Certifying the spin gap of 2,7-naphthoquinodimethane in the Hubbard model

The molecule is C₁₂H₁₀, with the SMILES [CH2]c1ccc2ccc([CH2])cc2c1. Its 12 carbons, numbered in that order, have one π orbital each, and the 13 bonds are 1–2–…–9, 10–11–12, 2–12, 5–11 and 8–10. The Hamiltonian is H = −t Σ hᵢⱼ + U Σ nᵢ↑nᵢ↓, where hᵢⱼ = Σσ (c†ᵢσ cⱼσ + h.c.) hops along a bond. Here t = 1 and U = 2, so energies are in units of t.

For 12 π electrons in this finite lattice model, E(S) is the lowest energy with total spin S. Which spin lies lowest, and by how much?

Bounds are rounded outwards (lower ones down, upper ones up). Gaps and ratios come from the rounded numbers.

The Hückel levels are ±2.358, ±1.848, ±1.414, ±1.199, ±0.765 and 0 (twice), so 12 free electrons leave an open shell, with two in the two orbitals at 0. That level is spanned by |1⟩ − |3⟩ + |5⟩ − |7⟩ + 2|9⟩ − |10⟩ and 2|1⟩ − |3⟩ + |5⟩ − |7⟩ + |9⟩ − |12⟩. Atoms 1, 3, 5, 7, 9, 10 and 12 form one sublattice, against five in the other, so Lieb's theorem gives S = 1, but not the size of the gap. The table has the first four of the seven possible spins.

S | multiplets | free electrons | E(S) ≤ (Lanczos vector)
0 | 226,512 | −15.17 | −10.286
1 | 382,239 | −15.17 | −10.365
2 | 196,625 | −13.64 | −9.296
3 | 44,044 | −11.24 | −7.637

The trial states suggest Δ = E(0) − E(1) ≈ 0.079, but a positive lower bound on Δ needs a lower bound on E(0) above −10.365. We minimize ⟨H⟩ over moments for which ⟨A†B⟩ is a positive semidefinite matrix, and verify the dual solution in interval arithmetic. The sector enters as ⟨A†Z⟩ = 0 for Z = Σnᵢ − 12 and the total Sᶻ − S and S⁺, which annihilate a multiplet's top state. Moments are averaged over particle–hole conjugation and the symmetry (1↔9, 2↔8, 3↔7, 4↔6, 10↔12). Rung 0 draws A and B from 1, cᵢσ, nᵢ, nᵢ↑nᵢ↓, cᵢ↑cᵢ↓ and the spins Sᵢ, and each later rung adds a family, all together with adjoints, spin-rotated images and i ↔ j.

rung | added | moments | seconds | E(0) ≥ | E(1) ≥ | Δ ≥ | Δ ≤
0 | – | 169 and 297 | 0.3 | −15.170 | −15.170 | −4.805 | 4.884
1 | nᵢ↓cᵢ↑ on the 12 atoms | 218 and 400 | 0.4 | −11.078 | −10.813 | −0.713 | 0.527
2 | Sᶻᵢcⱼ↑ + S⁻ᵢcⱼ↓ on the 13 bonds | 418 and 832 | 1.8 | −10.655 | −10.568 | −0.290 | 0.282
3 | Sᶻᵢcₖ↑ + S⁻ᵢcₖ↓ on the 18 pairs i, k two bonds apart | 932 and 1924 | 9.5 | −10.552 | −10.501 | −0.187 | 0.215
4 | c†ᵢσ cⱼσ′ and cᵢσ cⱼσ′ on the 13 bonds | 1191 and 2469 | 20 | −10.544 | −10.495 | −0.179 | 0.209
5 | nᵢcⱼ↑ on the 13 bonds | 1655 and 3455 | 52 | −10.534 | −10.482 | −0.169 | 0.196

No rung proves Δ > 0: the last leaves 0.248 between the bounds on E(0), which is 3.1 times the expected gap. The differences of each rung's two lower bounds, −0.265, −0.087, −0.051, −0.049 and −0.052 from rung 1 on, are only estimates, and rungs 1, 2, 3, 4 and 5 have the sign opposite to the trial states'.

Fixing Sᶻ = 0 alone could never prove this order, since the triplet has such a component too. At rung 3 the bound with no condition on the spin is −10.565, against −10.552 for S = 0.

Some uncertified moments at rung 5, beside the symmetry-averaged trial states', are:

moment | S = 0, optimum | S = 0, trial | S = 1, optimum | S = 1, trial
⟨Sᶻ₁⟩ | 0.000 | 0.000 | 0.324 | 0.335
⟨Sᶻ₂⟩ | 0.000 | 0.000 | −0.049 | −0.060
⟨Sᶻ₃⟩ | 0.000 | 0.000 | 0.080 | 0.087
⟨Sᶻ₄⟩ | 0.000 | 0.000 | −0.029 | −0.048
⟨Sᶻ₅⟩ | 0.000 | 0.000 | 0.069 | 0.080
⟨Sᶻ₁₀⟩ | 0.000 | 0.000 | 0.157 | 0.168
⟨Sᶻ₁₁⟩ | 0.000 | 0.000 | −0.035 | −0.046
⟨h₁₂⟩ | 1.115 | 0.984 | 1.100 | 1.108
⟨h₂₃⟩ | 0.964 | 0.987 | 0.970 | 0.959
⟨h₂,₁₂⟩ | 1.094 | 1.193 | 1.096 | 1.108
⟨h₃₄⟩ | 1.385 | 1.417 | 1.379 | 1.407
⟨h₄₅⟩ | 1.043 | 1.021 | 1.040 | 1.031
⟨h₅,₁₁⟩ | 0.942 | 1.040 | 0.956 | 0.979
⟨h₁₀,₁₁⟩ | 1.095 | 1.045 | 1.085 | 1.080
electrons per orbital at −1.199 | 1.938 | 1.931 | 1.932 | 1.937
electrons per orbital at −0.765 | 1.891 | 1.891 | 1.870 | 1.896
electrons per orbital at 0.000 | 1.000 | 1.000 | 1.000 | 1.000
electrons per orbital at 0.765 | 0.109 | 0.109 | 0.130 | 0.104

For other values of U the first rungs give these lower bounds on Δ.

U | E(1) ≤ | E(0) ≤ | difference | rung 1 | rung 2 | rung 3 | rung 4
1 | −12.565 | −12.515 | 0.050 | −0.341 | −0.135 | −0.084 | −0.078
4 | −7.141 | −7.026 | 0.115 | −1.290 | −0.549 | −0.342 | −0.335
8 | −4.056 | −3.946 | 0.110 | −1.421 | −0.553 | −0.290 | −0.286
16 | −2.109 | −2.045 | 0.064 | −0.973 | −0.328 | −0.132 | −0.131